Ground-state bootstrap of a Kerr oscillator and one linear mode with two-photon driving

Bosonic modes a and b have, with no cut-off on the number of quanta,
  H = a†²a² + 2a†a − 0.25(a†² + a²) + 4b†b − 2(a†b† + ab) − (a†²b + b†a²).
Bound its lowest eigenvalue E₀ on both sides.

Bounds, including derived ones, are rounded outwards (lower ones down, upper ones up). Widths and growth factors come from the printed numbers, and keep two significant digits.

Means are taken in a ground state, averaged over complex conjugation, so they are real. The equations of motion are
  [a, H] = 2a†a² − 2a†b − 0.5a† + 2a − 2b†
  [b, H] = −a² − 2a† + 4b
Stationarity, ⟨[O, H]⟩ = 0, gives
  O = a: 2⟨a†a²⟩ − 2⟨b†a⟩ + 1.5⟨a⟩ − 2⟨b⟩ = 0
  O = b: −⟨a²⟩ − 2⟨a⟩ + 4⟨b⟩ = 0
  O = a²: 4⟨a†a³⟩ − 4⟨a†ab⟩ + 6⟨a²⟩ − ⟨a†a⟩ − 4⟨b†a⟩ − 2⟨b⟩ − 0.5 = 0
  O = a†b: −2⟨a†b†a²⟩ − ⟨a†a²⟩ + 2⟨b†ab⟩ − 2⟨a²⟩ + 0.5⟨ab⟩ + 2⟨b†a⟩ + 2⟨b²⟩ = 0
  O = ab: 2⟨a†a²b⟩ − ⟨a³⟩ − 2⟨b†²a⟩ − 2⟨a†a⟩ + 6⟨ab⟩ − 0.5⟨b†a⟩ − 2⟨b†b⟩ − 2 = 0
No operator lowers the ground energy, so ⟨O†[H, O]⟩ ≥ 0:
  O = a: −2⟨a†²a²⟩ + 2⟨b†a²⟩ + 0.5⟨a²⟩ − 2⟨a†a⟩ + 2⟨ab⟩ ≥ 0
  O = a†: 2⟨a†²a²⟩ − 2⟨b†a²⟩ − 0.5⟨a²⟩ + 6⟨a†a⟩ − 2⟨ab⟩ + 2 ≥ 0
  O = b: ⟨b†a²⟩ + 2⟨ab⟩ − 4⟨b†b⟩ ≥ 0
  O = b†: −⟨b†a²⟩ − 2⟨ab⟩ + 4⟨b†b⟩ + 4 ≥ 0
  O = a†a: 4⟨b†a²⟩ + ⟨a²⟩ + 2⟨ab⟩ ≥ 0
  O = a†b: 2⟨a†²b†a²b⟩ + ⟨a†b†a³⟩ − 2⟨b†²a²b⟩ + 2⟨a†a²b⟩ − 0.5⟨b†a²b⟩ + 2⟨a†b†ab⟩ − 2⟨b†ab²⟩ + ⟨b†a²⟩ + 4⟨ab⟩ − 2⟨b†b⟩ ≥ 0

For a short certificate, H equals −1.1 + v†Gv, where the positive pivots of G's Gaussian elimination show that it is a sum of squares:
  v = (a², b, b†, a, a†, 1), G = [1, −1, 0, 0, 0, −0.123; −1, 3.663, 0, −0.087, −1.34, −0.055; 0, 0, 0.337, −0.66, 0.087, 0.055; 0, −0.087, −0.66, 1.301, −0.127, −0.104; 0, −1.34, 0.087, −0.127, 0.699, 0.104; −0.123, −0.055, 0.055, −0.104, 0.104, 0.064], pivots ≈ 1.0, 2.7, 0.34, 0.0056, 0.0022, 0.027
So E₀ ≥ −1.1.

By themselves, squares O†O with O above weight 2 add nothing, since their leading terms can't cancel. They count in the rows that impose both ⟨O†O⟩ ≥ 0 and ⟨O†[H, O]⟩ ≥ 0. The weights are 1 for a and 2 for b. The table has the least and greatest ⟨H⟩ that the constraints allow, for all O up to a weight, from exactly checked semidefinite duals. The width between them is relative to 0.898, the best upper bound's gain over the best coherent state, whose energy is about 0.

constraints | free moments | lower | upper | width | seconds
squares only | 16 | −0.999 | none | — | 0.02
both, weight 2 | 15 | −0.999 | −0.579 | 0.47 | 0.03
both, weight 3 | 38 | −0.910 | −0.689 | 0.25 | 0.1
both, weight 4 | 66 | −0.89830 | −0.8957 | 0.0029 | 0.6
both, weight 5 | 115 | −0.8980593 | −0.898000 | 6.6×10⁻⁵ | 4
both, weight 6 | 169 | −0.898057634 | −0.898057631 | 3.3×10⁻⁹ | 29

A trial state with 30 oscillator states a mode gives E₀ ≤ −0.898057633. With constraints left out at weight 4, each bound's distance from the opposite end of the best interval, [−0.898057634, −0.898057633], grows by the factor in brackets:

restriction | lower | upper
O above weight 2 only annihilates | −0.995 (×400) | −0.596 (×130)
O above weight 2 has at most one creation operator | −0.9019 (×16) | −0.873 (×11)
no O above weight 2 mixes modes | −0.999 (×420) | −0.592 (×130)
⟨O†[H, O]⟩ ≥ 0 only to weight 3, stationarity kept | −0.8999 (×7.6) | −0.818 (×34)
⟨O†O⟩ only to weight 3 | −0.9018 (×15) | −0.850 (×20)

With ⟨H⟩ at most the trial state's energy, the constraints bound other means, beside uncertified values.

mean of | certified at weight 4 | an optimum with squares only
a†a | [0.28985, 0.29074] | 0.43
b†b | [0.23920, 0.23982] | 0.35
a†²a² | [0.24262, 0.24336] | 0.32
a† + a | [0.3007, 0.3024] | 0.30
a†² + a² | [0.4536, 0.4554] | 0.59
a†b + b†a | [0.2451, 0.2464] | 0.35
a†b† + ab | [1.0763, 1.0778] | 1.41
a†b†ab | [0.34410, 0.34472] | not fixed

The vacuum gives E₀ ≤ 0. On the Fock states |0, 0⟩, |1, 1⟩, |2, 0⟩, |2, 2⟩, |3, 0⟩,
  H = [0, −2, −0.25√2, 0, 0; −2, 6, 0, −4, −√6; −0.25√2, 0, 6, 0, 0; 0, −4, 0, 14, 0; 0, −√6, 0, 0, 12],
and the vector (1, 0.38, 0.05, 0.1, 0.07) gives E₀ ≤ −0.78. The ratio ⟨a†²a²⟩/⟨a†a⟩² is in [2.870, 2.897], so the quanta are bunched. The covariance of a†a and b†b is positive, in [0.2743, 0.2754].